Traces of powers of H for eight Pauli strings on three qubits

Each site has a spin ½ with Pauli matrices X, Y, Z, and a string is a product of these. From symmetries and four moments of the spectrum, bound the lowest eigenvalue E₀ of
  (a) H = −X₃ − Y₃ − Z₁Y₂ − Z₁X₃ − X₁Z₃ − Y₁Z₃ − Y₂X₃ + Z₁Z₂Z₃
  (b) H = −2X₃ − Y₃ + 2Z₁Y₂ + 4Z₁X₃ − X₁Z₃ + 3Y₁Z₃ + 2Y₂X₃ + Z₁Z₂Z₃
  (c) H = −X₃ + Y₃ − Z₁Y₂ − 2Z₁X₃ − 2X₁Z₃ − Y₁Z₃ + 2Y₂X₃ + Z₁Z₂Z₃

Bounds are rounded outwards (lower ones down, upper ones up). Percentages come from the rounded numbers as printed.

(a) Let τ be the trace divided by 8, which picks out the constant term. Then τ(H) = 0 and τ(H²) = 1 + 1 + 1 + 1 + 1 + 1 + 1 + 1 = 8. The commuting pairs give
  2(−X₃)(−Z₁Y₂) = 2Z₁Y₂X₃
  2(−X₃)(−Z₁X₃) = 2Z₁
  2(−X₃)(−Y₂X₃) = 2Y₂
  2(−Y₃)(−Z₁Y₂) = 2Z₁Y₂Y₃
  2(−Z₁Y₂)(−Z₁X₃) = 2Y₂X₃
  2(−Z₁Y₂)(−Y₂X₃) = 2Z₁X₃
  2(−Z₁X₃)(−X₁Z₃) = 2Y₁Y₃
  2(−Z₁X₃)(−Y₁Z₃) = −2X₁Y₃
  2(−Z₁X₃)(−Y₂X₃) = 2Z₁Y₂
  2(−Y₂X₃)(Z₁Z₂Z₃) = −2Z₁X₂Y₃
so H² = 8 + 2Z₁Y₂X₃ + 2Z₁ − 2X₁Y₃ + 2Y₁Y₃ + 2Y₂ + 2Z₁Y₂Y₃ + 2Y₂X₃ + 2Z₁X₃ + 2Z₁Y₂ − 2Z₁X₂Y₃. Pairing equal strings, τ(H³) = −2 − 2 − 2 = −6 and τ(H⁴) = 8² + 2² + 2² + 2² + 2² + 2² + 2² + 2² + 2² + 2² + 2² = 104.

By Samuelson's inequality, a value taken by a fraction w of a list is within √(variance·(1/w − 1)) of its mean. With w = 1/8, E₀ ≥ −√(8·7) = −2√14 ≥ −7.4834.

The same inequality holds for the spectrum of (H − 1/2)². For (H − a)², the mean is τ(H²) + a² and the variance is τ(H⁴) − τ(H²)² − 4aτ(H³) + 4a²τ(H²). Here the mean is 8 + 1/4 = 33/4 and the variance is 104 − 64 + 12 + 8 = 60. So (E₀ − 1/2)² ≤ 33/4 + √(60·7) = 33/4 + 2√105, and E₀ ≥ −4.8614.

The best mixed state proportional to (H − b)² has as its energy the lower root of τ(H²)x² − τ(H³)x − τ(H²)². From 8x² + 6x − 64 = 0, E₀ ≤ −3.2281. To do better, take the state (unnormalized, with Z = 1 on ↑):
  (5 − 2i)|↑↑↑⟩ + 7|↑↑↓⟩ + (2 + 7i)|↑↓↑⟩ + 5i|↑↓↓⟩ + (1 + i)|↓↑↑⟩ + (−1 − i)|↓↑↓⟩ + (−1 + i)|↓↓↑⟩ + (1 − i)|↓↓↓⟩ on sites 1, 2 and 3, with ⟨X₃⟩ = 33/41, ⟨Y₃⟩ = 12/41, ⟨X₁Z₃⟩ = 10/41, ⟨Y₁Z₃⟩ = 14/41, ⟨Z₁Y₂⟩ = ⟨Y₂X₃⟩ = 35/41, ⟨Z₁X₃⟩ = 37/41, ⟨Z₁Z₂Z₃⟩ = −12/41
This gives ⟨H⟩ = −33/41 − 12/41 − 35/41 − 37/41 − 10/41 − 14/41 − 35/41 − 12/41 = −188/41 ≤ −4.5853.

Hence −4.8614 ≤ E₀ ≤ −4.5853, a gap of 6.0% of the trial energy's depth below the spectrum's mean (at 0). Numerically (uncertified) E₀ ≈ −4.6056, so the lower bound has 93% of the slack.

(b) Here τ(H²) = 4 + 1 + 4 + 16 + 1 + 9 + 4 + 1 = 40. The commuting pairs give
  2(−2X₃)(2Z₁Y₂) = −8Z₁Y₂X₃
  2(−2X₃)(4Z₁X₃) = −16Z₁
  2(−2X₃)(2Y₂X₃) = −8Y₂
  2(−Y₃)(2Z₁Y₂) = −4Z₁Y₂Y₃
  2(2Z₁Y₂)(4Z₁X₃) = 16Y₂X₃
  2(2Z₁Y₂)(2Y₂X₃) = 8Z₁X₃
  2(4Z₁X₃)(−X₁Z₃) = −8Y₁Y₃
  2(4Z₁X₃)(3Y₁Z₃) = −24X₁Y₃
  2(4Z₁X₃)(2Y₂X₃) = 16Z₁Y₂
  2(2Y₂X₃)(Z₁Z₂Z₃) = 4Z₁X₂Y₃
so H² = 40 − 8Z₁Y₂X₃ − 16Z₁ − 24X₁Y₃ − 8Y₁Y₃ − 8Y₂ − 4Z₁Y₂Y₃ + 16Y₂X₃ + 8Z₁X₃ + 16Z₁Y₂ + 4Z₁X₂Y₃. Pairing equal strings, τ(H³) = 2·16 + 4·8 + 2·16 = 96 and τ(H⁴) = 40² + 8² + 16² + 24² + 8² + 8² + 4² + 16² + 8² + 16² + 4² = 3232.

With w = 1/8, E₀ ≥ −√(40·7) = −2√70 ≥ −16.7333.

The same inequality holds for the spectrum of (H − 7/2)². Here the mean is 40 + 49/4 = 209/4 and the variance is 3232 − 1600 − 1344 + 1960 = 2248. So (E₀ − 7/2)² ≤ 209/4 + √(2248·7) = 209/4 + 2√3934, and E₀ ≥ −9.8302.

From 40x² − 96x − 1600 = 0, E₀ ≤ −5.2373. To do better, take the state:
  (1 + 2i)|↑↑↑⟩ + (−1 − 2i)|↑↑↓⟩ + (−1 − 2i)|↑↓↑⟩ + (1 + 2i)|↑↓↓⟩ + (5 − i)|↓↑↑⟩ + 4|↓↑↓⟩ + (−4 + i)|↓↓↑⟩ − 5|↓↓↓⟩ on sites 1, 2 and 3, with ⟨X₃⟩ = 15/26, ⟨Y₃⟩ = 9/52, ⟨X₁Z₃⟩ = 7/26, ⟨Y₁Z₃⟩ = −19/26, ⟨Z₁Y₂⟩ = ⟨Y₂X₃⟩ = −1/52, ⟨Z₁X₃⟩ = −25/26, ⟨Z₁Z₂Z₃⟩ = −9/52
This gives ⟨H⟩ = −2·(15/26) − 9/52 + 2·(−1/52) + 4·(−25/26) − 7/26 + 3·(−19/26) + 2·(−1/52) − 9/52 = −205/26 ≤ −7.8846.

Hence −9.8302 ≤ E₀ ≤ −7.8846, a gap of 25% of the trial energy's depth below the spectrum's mean (at 0). Numerically E₀ ≈ −7.9034, so the lower bound has over 99% of the slack.

(c) Here τ(H²) = 1 + 1 + 1 + 4 + 4 + 1 + 4 + 1 = 17. The commuting pairs give
  2(−X₃)(−Z₁Y₂) = 2Z₁Y₂X₃
  2(−X₃)(−2Z₁X₃) = 4Z₁
  2(−X₃)(2Y₂X₃) = −4Y₂
  2(Y₃)(−Z₁Y₂) = −2Z₁Y₂Y₃
  2(−Z₁Y₂)(−2Z₁X₃) = 4Y₂X₃
  2(−Z₁Y₂)(2Y₂X₃) = −4Z₁X₃
  2(−2Z₁X₃)(−2X₁Z₃) = 8Y₁Y₃
  2(−2Z₁X₃)(−Y₁Z₃) = −4X₁Y₃
  2(−2Z₁X₃)(2Y₂X₃) = −8Z₁Y₂
  2(2Y₂X₃)(Z₁Z₂Z₃) = 4Z₁X₂Y₃
so H² = 17 + 2Z₁Y₂X₃ + 4Z₁ − 4X₁Y₃ + 8Y₁Y₃ − 4Y₂ − 2Z₁Y₂Y₃ + 4Y₂X₃ − 4Z₁X₃ − 8Z₁Y₂ + 4Z₁X₂Y₃. Pairing equal strings, τ(H³) = 8 − 2·(−4) + 2·4 = 24 and τ(H⁴) = 17² + 2² + 4² + 4² + 8² + 4² + 2² + 4² + 4² + 8² + 4² = 521.

With w = 1/8, E₀ ≥ −√(17·7) = −√119 ≥ −10.9088.

The same inequality holds for the spectrum of (H − 2)². Here the mean is 17 + 4 = 21 and the variance is 521 − 289 − 192 + 272 = 312. So (E₀ − 2)² ≤ 21 + √(312·7) = 21 + 2√546, and E₀ ≥ −6.2301.

From 17x² − 24x − 289 = 0, E₀ ≤ −3.4772. To do better, take the state:
  (5 + i)|↑↑↑⟩ + 7|↑↑↓⟩ − 7i|↑↓↑⟩ + (−1 − 5i)|↑↓↓⟩ + (3 + i)|↓↑↑⟩ + (−2 − 2i)|↓↑↓⟩ + (1 − 3i)|↓↓↑⟩ + (−2 + 2i)|↓↓↓⟩ on sites 1, 2 and 3, with ⟨X₃⟩ = 18/31, ⟨Y₃⟩ = −22/93, ⟨X₁Z₃⟩ = 59/93, ⟨Y₁Z₃⟩ = 35/93, ⟨Z₁Y₂⟩ = −52/93, ⟨Z₁X₃⟩ = 86/93, ⟨Y₂X₃⟩ = −19/31, ⟨Z₁Z₂Z₃⟩ = −23/93
This gives ⟨H⟩ = −18/31 − 22/93 + 52/93 − 2·(86/93) − 2·(59/93) − 35/93 + 2·(−19/31) − 23/93 = −162/31 ≤ −5.2258.

Hence −6.2301 ≤ E₀ ≤ −5.2258, a gap of 19% of the trial energy's depth below the spectrum's mean (at 0). Numerically E₀ ≈ −5.2550, so the lower bound has 97% of the slack.